The minimal polynomial of an Ising–XXZ model on a triangle

Each site has a spin ½ with Pauli matrices X, Y, Z, and a string is a product of these. Without writing a matrix, find the lowest eigenvalue E₀ of
  (a) H = 3Z₁Z₂ + 3Z₁Z₃ + 3Z₂Z₃ + X₁X₃ + Y₁Y₃
  (b) H = Z₁Z₂ + Z₁Z₃ + Z₂Z₃ + 4X₁X₃ + 4Y₁Y₃
  (c) H = 2Z₁Z₂ + Z₁Z₃ + 2Z₂Z₃ + 3X₁X₃ + 3Y₁Y₃

(a) In H², only commuting pairs leave cross terms:
  2(3Z₁Z₂)(3Z₁Z₃) = 18Z₂Z₃
  2(3Z₁Z₂)(3Z₂Z₃) = 18Z₁Z₃
  2(3Z₁Z₃)(3Z₂Z₃) = 18Z₁Z₂
  2(3Z₁Z₃)(X₁X₃) = −6Y₁Y₃
  2(3Z₁Z₃)(Y₁Y₃) = −6X₁X₃
  2(X₁X₃)(Y₁Y₃) = −2Z₁Z₃
Multiplying on,
  H² = 29 + 18Z₂Z₃ + 16Z₁Z₃ + 18Z₁Z₂ − 6Y₁Y₃ − 6X₁X₃
  H³ = 144 + 189Z₁Z₂ + 207Z₁Z₃ + 189Z₂Z₃ + 31X₁X₃ + 31Y₁Y₃
  H⁴ = 1817 + 1620Z₂Z₃ + 1504Z₁Z₃ + 1620Z₁Z₂ − 156Y₁Y₃ − 156X₁X₃

Try H⁴ = a + bH + cH² + dH³. Four of the coefficients require
  constant: a + 29c + 144d = 1817
  Z₁Z₂: 3b + 18c + 189d = 1620
  Z₁Z₃: 3b + 16c + 207d = 1504
  X₁X₃: b − 6c + 31d = −156
The only solution is a = 135, b = 192, c = 58, d = 0, and it fits every string. No lower degree works, so the eigenvalues are exactly the roots of x⁴ − 58x² − 192x − 135 = (x − 9)(x + 1)(x + 3)(x + 5). The lowest root is −5.

Dividing out that root leaves q(x) = x³ − 5x² − 33x − 27, with q(E₀) = −112, and the projector on the lowest level is
  q(H)/q(E₀) = (1/4)[1 − Z₁Z₃ − X₁X₃ − Y₁Y₃].
Its trace is 8·(1/4) = 2, the number of ground states, and each coefficient in the bracket is that string's mean over them. As a check, ⟨H⟩ = 3·(−1) − 1 − 1 = −5.

(b) The cross terms are
  2(Z₁Z₂)(Z₁Z₃) = 2Z₂Z₃
  2(Z₁Z₂)(Z₂Z₃) = 2Z₁Z₃
  2(Z₁Z₃)(Z₂Z₃) = 2Z₁Z₂
  2(Z₁Z₃)(4X₁X₃) = −8Y₁Y₃
  2(Z₁Z₃)(4Y₁Y₃) = −8X₁X₃
  2(4X₁X₃)(4Y₁Y₃) = −32Z₁Z₃
Multiplying on,
  H² = 35 + 2Z₂Z₃ − 30Z₁Z₃ + 2Z₁Z₂ − 8Y₁Y₃ − 8X₁X₃
  H³ = −90 + 7Z₁Z₂ + 103Z₁Z₃ + 7Z₂Z₃ + 268X₁X₃ + 268Y₁Y₃
  H⁴ = 2261 + 20Z₂Z₃ − 2220Z₁Z₃ + 20Z₁Z₂ − 1040Y₁Y₃ − 1040X₁X₃

Try H⁴ = a + bH + cH² + dH³. Four of the coefficients require
  constant: a + 35c − 90d = 2261
  Z₁Z₂: b + 2c + 7d = 20
  Z₁Z₃: b − 30c + 103d = −2220
  X₁X₃: 4b − 8c + 268d = −1040
The only solution is a = −189, b = −120, c = 70, d = 0, which fits every string and gives x⁴ − 70x² + 120x + 189 = (x − 7)(x − 3)(x + 1)(x + 9). The lowest root is −9.

Now q(x) = x³ − 9x² + 11x + 21, with q(E₀) = −1536, and
  q(H)/q(E₀) = (1/4)[1 − Z₁Z₃ − X₁X₃ − Y₁Y₃].
Its trace is 8·(1/4) = 2. As a check, ⟨H⟩ = −1 + 4·(−1) + 4·(−1) = −9.

(c) The cross terms are
  2(2Z₁Z₂)(Z₁Z₃) = 4Z₂Z₃
  2(2Z₁Z₂)(2Z₂Z₃) = 8Z₁Z₃
  2(Z₁Z₃)(2Z₂Z₃) = 4Z₁Z₂
  2(Z₁Z₃)(3X₁X₃) = −6Y₁Y₃
  2(Z₁Z₃)(3Y₁Y₃) = −6X₁X₃
  2(3X₁X₃)(3Y₁Y₃) = −18Z₁Z₃
Multiplying on,
  H² = 27 + 4Z₂Z₃ − 10Z₁Z₃ + 4Z₁Z₂ − 6Y₁Y₃ − 6X₁X₃
  H³ = −30 + 38Z₁Z₂ + 79Z₁Z₃ + 38Z₂Z₃ + 117X₁X₃ + 117Y₁Y₃

Try H³ = a + bH + cH². Three of the coefficients require
  constant: a + 27c = −30
  Z₁Z₂: 2b + 4c = 38
  Z₁Z₃: b − 10c = 79
The only solution is a = 105, b = 29, c = −5, which fits every string and gives x³ + 5x² − 29x − 105 = (x − 5)(x + 3)(x + 7). The lowest root is −7.

Now q(x) = x² − 2x − 15, with q(E₀) = 48, and
  q(H)/q(E₀) = (1/4)[1 − Z₁Z₃ − X₁X₃ − Y₁Y₃].
Its trace is 8·(1/4) = 2. As a check, ⟨H⟩ = −1 + 3·(−1) + 3·(−1) = −7.